Temple's bound for LiHeH₄⁸⁺ as a piece of the diamond lattice

Nuclei 1–6, of charges 1, 3, 1, 1, 1, 2, are fixed at (0,2,1), (1,1,2), (2,0,1), (3,1,0), (4,2,1) and (5,3,0), in units of 1/√3. An electron in ℝ³, at distances r₁, …, r₆ from them, has H = −½Δ − 1/r₁ − 3/r₂ − 1/r₃ − 1/r₄ − 1/r₅ − 2/r₆ in atomic units. We enclose its ground energy E from a trial function's mean ⟨H⟩ and variance σ².

Bounds are rounded outwards (lower ones down, upper ones up), and gaps come from the printed numbers. Each basis's ⟨H⟩ and Eckart's numerator are rounded up, and ρ and Eckart's denominator down.

The point group is C₁, and no two sites are equivalent. The distances, which the sums use unrounded, are
site | to 1 | to 2 | to 3 | to 4 | to 5 | to 6 | others' charge/distance, summed | ⟨H⟩ in its 1s orbital
1 | 0 | 1 | 1.63 | 1.91 | 2.31 | 3 | 5.23 | −4.81
2 | 1 | 0 | 1 | 1.63 | 1.91 | 2.83 | 3.84 | −8.32
3 | 1.63 | 1 | 0 | 1 | 1.63 | 2.52 | 6.02 | −5.30
4 | 1.91 | 1.63 | 1 | 0 | 1 | 1.63 | 5.58 | −5.20
5 | 2.31 | 1.91 | 1.63 | 1 | 0 | 1 | 5.61 | −5.13
6 | 3 | 2.83 | 2.52 | 1.63 | 1 | 0 | 3.40 | −5.34

If ρ is at most the next level, then ⟨(H−E)(H−ρ)⟩ ≥ 0, so E ≥ ⟨H⟩ − σ²/(ρ − ⟨H⟩) once ⟨H⟩ < ρ. Birman–Schwinger with N Sturmian shells on each of the 6 sites and a bounded tail certifies these floors under the first three levels:
N | lowest | second | third | time
2 | −12.6 | −9.48 | −7.59 | 20 ms
4 | −9.55 | −6.53 | −5.96 | 80 ms
6 | −8.82 | −6.17 | −5.49 | 0.3 s
8 | −8.592 | −6.110 | −5.369 | 1.6 s
So take ρ = −6.11.

As a first trial function u, add up
3e^(−r₂²) + 10e^(−8r₂²);
e^(−8r₃²).
With T = −½Δ and V = T − H, normalized u has ⟨T⟩ = 4.18, ⟨V⟩ = 12.22, ‖Tu‖² = 58.9, 2⟨Tu,Vu⟩ = 177.1 and ⟨V²⟩ = 210.8. So ⟨H⟩ is in [−8.04, −8.03] and σ² = ‖Hu‖² − ⟨H⟩² ≈ 58.9 − 177.1 + 210.8 − 64.6, from unrounded integrals, is at most 28.0, which gives E ≥ −8.04 − 28.0/1.92 ≥ −22.7.

Now give each site Gaussians with exponents 0.2×2.5ʲ, j = 0–31 for s, 1–10 for p, 1–6 for d and 2–4 for f; the interval integrals take 14 s. Temple uses the Ritz vector, and Lehmann's bound is Temple's maximized over the basis, which grows in j or in angular momentum, whichever gives the smaller σ². The split is the percentage of σ² within 0.04 of a site, from 0.04 to 0.4, and beyond 0.4 (uncertified).
basis | size | ⟨H⟩ | σ² ≤ | split | Temple | Lehmann | its gap/(−E)
s, j≤3 | 24 | −7.948 | 19.9 | 38/53/9 | −18.78 | −13.98 | 72%
s, j≤6 | 42 | −8.357 | 15.2 | 85/13/2 | −15.13 | −11.85 | 42%
s, j≤10 | 66 | −8.370 | 3.28 | 91/3/6 | −9.83 | −9.55 | 14%
s, j≤15 | 96 | −8.370 | 0.587 | 54/12/34 | −8.63 | −8.62 | 3.0%
s, j≤20 | 126 | −8.370 | 0.310 | 11/23/66 | −8.51 | −8.49 | 1.4%
sp, j≤20 | 306 | −8.4100 | 0.0449 | 70/6/24 | −8.430 | −8.429 | 0.23%
sp, j≤25 | 336 | −8.41002 | 0.0167 | 20/16/64 | −8.4173 | −8.4166 | 0.078%
spd, j≤25 | 516 | −8.41085 | 0.00436 | 73/7/20 | −8.4128 | −8.4127 | 0.022%
spd, j≤31 | 552 | −8.410852 | 0.00140 | 16/23/61 | −8.41147 | −8.41140 | 0.0065%
spdf, j≤31 | 678 | −8.410879 | 0.000500 | 44/19/37 | −8.41110 | −8.41107 | 0.0023%
In the last row Temple's bound is 0.000500/2.30 ≈ 0.00022 under ⟨H⟩, and beats the Sturmian floor −8.592.

Raising the top exponent from 1907 to 186265 divides σ² by 5.6 and lifts Temple's bound by 1.2, while the unrounded ⟨H⟩ moves by 6×10⁻⁵. A missing cusp costs variance in proportion to (charge × ψ)² at the site. The best ψ has |ψ| = 0.24 at {1}, |ψ| = 2.9 at {2}, |ψ| = 0.31 at {3}, |ψ| = 0.083 at {4}, |ψ| = 0.038 at {5} and |ψ| = 0.0090 at {6}, which, counting every site, predicts shares of <1%, 100%, <1%, <1%, <1% and <1%; within 0.04 of the sites, the row s, j≤10 has <1%, 100%, <1%, <1%, <1% and <1%. In the row s, j≤6, Lehmann's vector cuts Temple's error, measured from −8.410879, 2.0-fold although only 53% of it is the wanted state; 40% is the last row's second Ritz state, at −6.07.

Leaving out some of the 678 functions moves the two unrounded bounds as follows:
left out | ⟨H⟩ rises by | Lehmann falls by
j>10 | 5.8×10⁻⁵ | 0.67
exponents up to 0.5 | 9.8×10⁻⁵ | 0.00033
p | 0.0027 | 0.019
d | 0.00050 | 0.0031
f | 2.7×10⁻⁵ | 0.00032
those on {1} | 0.0014 | 0.019
those on {2} | 0.66 | 0.97
those on {3} | 0.0020 | 0.017
those on {4} | 0.00014 | 0.00061
those on {5} | 3.6×10⁻⁵ | 0.00012
those on {6} | 5.1×10⁻⁶ | 6.9×10⁻⁶

The second level's floor from N = 2, −9.48, is under E itself and can't serve as ρ. With ρ = −6.53 from N = 4, Temple's last gap would be 0.00027 in place of 0.00022. Lehmann's method with two levels under ρ = −5.37 gives E ≥ −8.41103. Its floor for the second level, with the second Ritz value, puts that level in [−6.06755, −6.06735], which is [2.34332, 2.34368] above E. By Eckart's inequality, at most (⟨H⟩ − E)/(ρ − E) ≤ 0.00016/2.30 ≤ 7.0×10⁻⁵ of the last Ritz vector's squared norm lies outside the true state. Altogether −8.41103 ≤ E ≤ −8.410879.